18 spin-polarized electrons on Haldane's sphere at 2l = 41 with V₃ repulsion

N = 18 spin-polarized electrons share the 42 orbitals of one Landau level on a sphere, a finite shell with l = 41/2. That is the value 2l = (5/2) N − 4 of Jain's ν = 2/5 state. With n_m the number of pairs of angular momentum 2l − m (m odd), and Haldane's pseudopotentials V_m as coefficients,
H = n₃.
Bound the ground-state energy E.

Bounds are rounded outwards (lower ones down, upper ones up). Gaps come from the printed numbers.

The 21 numbers n_m ≥ 0 sum to 153. Spread evenly over the pair states they give 13.68, the mean energy of all 3.5×10¹¹ states. The occupations 111000000000000111111111111000000000000111 of the L_z orbitals give E ≤ 7.83. An unrestricted determinant (0.9 s) gives E ≤ 7.59. Gaps to the best upper bound are given as shares of the 6.09 gained below that mean.

Minimizing ⟨H⟩ over mean n_m, under conditions that every state obeys, bounds E from below. The rank-k density multipole has the square G_k = 18 + 2 Σ R_k(m) n_m ≥ 0, where the 6j symbol in R_k(m) = 42(−1)^m{41/2 41/2 41−m; 41/2 41/2 k} makes it a polynomial in x = (41 − m)(42 − m)/881.5 − 1: R₁ = x, R₂ = (5289 x² + 6 x − 1763)/3520.
The G_k with k ≤ 41 leave the bound at the trivial 0. So does the full linear program (0.2 s), which leaves a gap of 125%.

For cubic O, O†O + OO† has no three-body part, so it constrains the n_m too. Its positivity for O = a†a†a† (T1: 57 blocks up to 7×7, 0.1 s) leaves the bound as it is. Adding O = a†a†a (T2: 61 blocks up to 21×21, 0.4 s) gives 2.97 (gap 76%). In all, 2.97 ≤ E ≤ 7.59, with the lower bound from the run with T2, whose own certificate isn't printed.

The mean n_m for m ≤ 19 at each optimum, and the structure factor from all the unrounded n_m (uncertified):
m | x | spread evenly | linear program | + T1, T2 | best trial
1 | 0.86 | 14.39 | 11.73 | 12.00 | 14.12
3 | 0.68 | 13.68 | 0 | 2.98 | 7.58
5 | 0.51 | 12.97 | 29.11 | 21.78 | 10.84
7 | 0.35 | 12.26 | 9.96 | 10.70 | 12.11
9 | 0.20 | 11.55 | 12.35 | 18.58 | 14.67
11 | 0.06 | 10.84 | 11.55 | 12.77 | 14.39
13 | −0.08 | 10.13 | 0 | 6.42 | 12.82
15 | −0.20 | 9.42 | 20.90 | 8.39 | 11.69
17 | −0.32 | 8.71 | 10.09 | 8.33 | 9.43
19 | −0.43 | 8.00 | 5.98 | 5.61 | 6.93
G_k/18 for k = 1, …, 12, linear program: 0, 0, 0, 1.31, 0.13, 2.27, 0.81, 0, 0, 0, 0.56, 0.89.
+ T1, T2: 0.01, 0.06, 0.19, 0.52, 1.90, 0.72, 0.54, 0.40, 0.30, 0.33, 0.45, 0.63.
Best trial: 0.06, 0.16, 0.24, 1.94, 0.45, 0.48, 0.43, 0.45, 0.48, 0.55, 0.58, 0.69.

Adding ⟨H⟩ ≤ 7.59 and extremizing each quantity proves that every ground state has 7.96 ≤ ⟨n₁⟩ ≤ 17.58, 1.34 ≤ ⟨G₄⟩ ≤ 48.89 and G₁ ≤ 27.6. As L(L + 1) = 440.75 G₁, its angular momentum is L ≤ 109, out of a possible 216.